Frustrating spins 1 on a pair of butterflies sharing a wing tip

All 7 sites have spin s = 1. H = Σ J Sᵢ·Sⱼ over 10 bonds:
J = 2 on 1–2, 5–6
J = 1 on 1–4, 2–3, 4–5, 6–7
J = x on 1–3, 2–4, 4–6, 5–7
As x rises from 0, bound the first point x* at which the ground state's total spin changes.

Bounds are rounded outwards (lower ones down, upper ones up), and the intercepts and slopes of the states' lines are rounded up. Percentages come from the printed bounds.

Write H = A + xB. For x ≤ 0, Lieb–Mattis applies to the sublattices {1,3,5,7} and {2,4,6}, of spins 4×1 = 4 and 3×1 = 3, so S = 1. Let E be the lowest energy with S = 1, and F that of the other 7 sectors. Certified diagonalization (<0.1 s) gives, at x = 0:
S | multiplets | energy ≥ | slope ⟨B⟩ ≤
0 | 36 | −11.257 | 2.943
1 | 91 | −11.530 | 3.478
2 | 105 | −10.588 | 2.988
3 | 84 | −9.075 | 2.257
4 | 49 | −6.051 | 2.845
The 3 sectors left out have energy ≥ −2.532.

Split B into solvable pieces, with S(…) summing spins:
  S₄·S(2,6) ≥ −1×(2 + 1) = −3
  S₁·S₃ ≥ −1×(1 + 1) = −2; likewise S₅·S₇
So B ≥ −3 − 2×2 = −7. By Weyl, F ≥ −11.257 − 7x while E's state at x = 0 gives E ≤ −11.529 + 3.478x, so x* ≥ 0.272/10.478 ≥ 0.0259.

E and F are concave, so they lie above their chords and below their states' lines ⟨A⟩ + x⟨B⟩. The spin holds while one of E's lines is under F's chords, and has changed once one of F's lines is under E's chords. A coarse scan first finds the spin changed at x = 2, so start there.
x = 2: E ≥ −14.703 with line −2.429 − 6.136x, and F ≥ −14.704 (S = 0) with line −3.11 − 5.796x.
  −11.529 + 3.478x minus F's chord is −0.272 at 0 and 10.131 at 2, so x* ≥ 2×0.272/10.403 ≥ 0.052.
x = 1: E ≥ −9.831 with line −6.915 − 2.915x, and F ≥ −9.284 (S = 0) with line −6.641 − 2.641x.
  −11.529 + 3.478x minus F's chord is −0.272 at 0 and 1.233 at 1, so x* ≥ 1×0.272/1.505 ≥ 0.18.
x = 0.5: E ≥ −9.929 with line −11.252 + 2.648x, and F ≥ −9.918 (S = 0) with line −11.08 + 2.326x.
  [0, 0.5] is safe: at worst, where two of E's lines meet at 0.277/0.83, −10.368 < −10.364.
  −11.252 + 2.648x minus F's chord is −0.01 at 0.5 and 0.68 at 1, so x* ≥ 0.5 + 0.5×0.01/0.69 ≥ 0.50.
x = 0.8: E ≥ −9.49 with line −9.26 − 0.286x, and F ≥ −9.337 (S = 0) with line −10.459 + 1.404x.
  −11.252 + 2.648x minus F's chord is −0.01 at 0.5 and 0.2034 at 0.8, so x* ≥ 0.5 + 0.3×0.01/0.2134 ≥ 0.51.
x = 0.6: E ≥ −9.6909 with line −10.9206 + 2.0497x, and F ≥ −9.6954 (S = 0) with line −10.9594 + 2.107x.
  −11.252 + 2.648x minus F's chord is −0.01 at 0.5 and 0.0322 at 0.6, so x* ≥ 0.5 + 0.1×0.01/0.0422 ≥ 0.523.
  −10.9594 + 2.107x minus E's chord is 0.0231 at 0.5 and −0.0043 at 0.6, so x* ≤ 0.5 + 0.1×0.0231/0.0274 ≤ 0.585.
x = 0.55: E ≥ −9.8023 with line −11.1167 + 2.39x, and F ≥ −9.8037 (S = 0) with line −11.0266 + 2.2236x.
  −11.1167 + 2.39x minus F's chord is −0.0037 at 0.5 and 0.0015 at 0.55, so x* ≥ 0.5 + 0.05×0.0037/0.0052 ≥ 0.535.
  −11.0266 + 2.2236x minus E's chord is 0.0142 at 0.5 and −0.00132 at 0.55, so x* ≤ 0.5 + 0.05×0.0142/0.01552 ≤ 0.546.
x = 0.54: E ≥ −9.8265 with line −11.1481 + 2.4476x, and F ≥ −9.8261 (S = 0) with line −11.0383 + 2.2451x.
  [0.5, 0.54] is safe: at worst, at 0.54, −9.8263 < −9.8261.
  −11.1481 + 2.4476x minus F's chord is −0.000296 at 0.54 and 0.00178 at 0.55, so x* ≥ 0.54 + 0.01×0.000296/0.002076 ≥ 0.5414.
  −11.0383 + 2.2451x minus E's chord is 0.000554 at 0.54 and −0.001195 at 0.55, so x* ≤ 0.54 + 0.01×0.000554/0.001749 ≤ 0.5432.

So 0.5414 ≤ x* ≤ 0.5432. The width is 0.33% of the lower end, and Weyl's bound reached 4.8% of that end. To first order in x, S = 0 would cross at (−11.257 + 11.53)/(3.478 − 2.943) ≈ 0.510. Classical spins start to cant near 0.500. Further diagonalization finds a ground state with S = 0 at x = 0.545; S = 1 at x = 1 and 1.5; S = 0 at x = 2; S = 1 at x = 3, 5 and 10.